A waveguide of width 5 with two bulges

x | 0 | 4 | 7 | 9 | 15 | 18 | 22 | 24 | 28 | 32
ceiling | 5 | 4 | 6 | 4 | 0 | 0 | 0 | −1 | 0 | −4
floor | 0 | −2 | −3 | −2 | −4 | −5 | −7 | −8 | −7 | −9

Two hard walls run straight between these heights, and level beyond them. Bound the eigenvalues λₙ of −∇² below the continuum.

Bounds are rounded outwards (lower ones down, upper ones up), and all levels with the potential V are rounded down. Gaps and percentages come from the printed numbers.

The continuum's edge is π²/25 = 0.3947842. A cross-section of width w costs at least V = π²/w², so the lowest level of −f″ + Vf is a lower bound. Trial states f(x) times the local transverse ground state instead see W = V + (π²(a² + ab + b²)/3 + (a − b)²/4)/w², where a and b are the floor's and ceiling's slopes. So every level of −f″ + Wf is an upper bound (Born–Huang).

x | w | a, b | Ww²
0 to 4 | 5 to 6 | −1/2, −1/4 | 55π²/48 + 1/64 = 11.32
4 to 7 | 6 to 9 | −1/3, 2/3 | 10π²/9 + 1/4 = 11.22
7 to 9 | 9 to 6 | 1/2, −1 | 5π²/4 + 9/16 = 12.90
9 to 15 | 6 to 4 | −1/3, −2/3 | 34π²/27 + 1/36 = 12.46
15 to 18 | 4 to 5 | −1/3, 0 | 28π²/27 + 1/36 = 10.26
18 to 22 | 5 to 7 | −1/2, 0 | 13π²/12 + 1/16 = 10.75
22 to 24 | 7 | −1/2, −1/2 | 5π²/4 = 12.34
24 to 28 | 7 | 1/4, 1/4 | 17π²/16 = 10.49
28 to 32 | 7 to 5 | −1/2, −1 | 19π²/12 + 1/16 = 15.69

At the energy edge − κ², the solution that decays on the left starts with f′/f = κ. By Sturm, a level lies lower exactly if f has a node or ends with f′/f < −κ. In unit steps, integrate with each step's least V at κ = 0.4, and with its largest W at κ = 0.31. The integration carries unrounded values.

to x | w there | least V | f′/f | largest W | f′/f
1 | 21/4 | 0.358 | 0.375 | 0.453 | 0.353
2 | 11/2 | 0.326 | 0.340 | 0.411 | 0.344
3 | 23/4 | 0.299 | 0.302 | 0.374 | 0.313
4 | 6 | 0.274 | 0.262 | 0.343 | 0.272
5 | 7 | 0.201 | 0.181 | 0.312 | 0.224
6 | 8 | 0.154 | 0.083 | 0.229 | 0.124
7 | 9 | 0.122 | −0.032 | 0.175 | −0.004
8 | 15/2 | 0.122 | −0.155 | 0.229 | −0.075
9 | 6 | 0.175 | −0.255 | 0.358 | −0.018
10 | 17/3 | 0.274 | −0.289 | 0.388 | 0.070
11 | 16/3 | 0.307 | −0.305 | 0.438 | 0.190
12 | 5 | 0.347 | −0.278 | 0.498 | 0.320
13 | 14/3 | 0.395 | −0.172 | 0.572 | 0.441
14 | 13/3 | 0.453 | 0.038 | 0.663 | 0.550
15 | 4 | 0.526 | 0.293 | 0.779 | 0.654
16 | 13/3 | 0.526 | 0.441 | 0.641 | 0.606
17 | 14/3 | 0.453 | 0.457 | 0.547 | 0.535
18 | 5 | 0.395 | 0.425 | 0.471 | 0.464
19 | 11/2 | 0.326 | 0.364 | 0.430 | 0.408
20 | 6 | 0.274 | 0.296 | 0.356 | 0.331
21 | 13/2 | 0.234 | 0.228 | 0.299 | 0.249
22 | 7 | 0.201 | 0.158 | 0.255 | 0.163
23 | 7 | 0.201 | 0.107 | 0.252 | 0.099
24 | 7 | 0.201 | 0.066 | 0.252 | 0.047
25 | 7 | 0.201 | 0.030 | 0.214 | −0.039
26 | 7 | 0.201 | −0.003 | 0.214 | −0.131
27 | 7 | 0.201 | −0.037 | 0.214 | −0.252
28 | 7 | 0.201 | −0.074 | 0.214 | −0.458
29 | 13/2 | 0.201 | −0.116 | 0.371 | −0.702
30 | 6 | 0.234 | −0.133 | 0.436 | −1.735
31 | 11/2 | 0.274 | −0.108 | 0.519 | node
32 | 5 | 0.326 | −0.022 | 0.628 | –

The first ends above −0.4 with no node, so no level is below 0.2347. The second has a node, so λ₁ ≤ 0.2987. These and finer steps give these levels, where with V only the first is a bound:

step | levels with V | with W
1 | 0.2369, 0.2426, 0.3461, 0.39267 | 0.2928, 0.3333
1/4 | 0.2467, 0.2528, 0.3570 | 0.2873, 0.3076
1/32 | 0.2480, 0.2580, 0.3603 | 0.2858, 0.3009

Cutting off a lead 1.5 widths down with a Robin wall of coefficient κ leaves a tail that costs at least its threshold minus κ². So λₙ is at least the smaller of that and the cut region's n-th level, which finite elements bound by Lehmann–Goerisch. The same functions, with tails that decay at the rate κ, give upper bounds. Binding is the edge minus the upper bound.

n | κ | lower | upper | binding/edge | gap/binding
1 | 0.3506 | 0.271826 | 0.271827 | 31.1% | 0.00081%
2 | 0.3314 | 0.284915 | 0.284917 | 27.8% | 0.0018%

Neumann cuts at x = 0 and 32 leave level 3 at or above 0.3996, so exactly two levels lie below the edge. Of the binding energies of the first two, in steps of 1/32, V gives 119% and 124%, and W gives 89% and 85%. The stepped V also has one spurious level.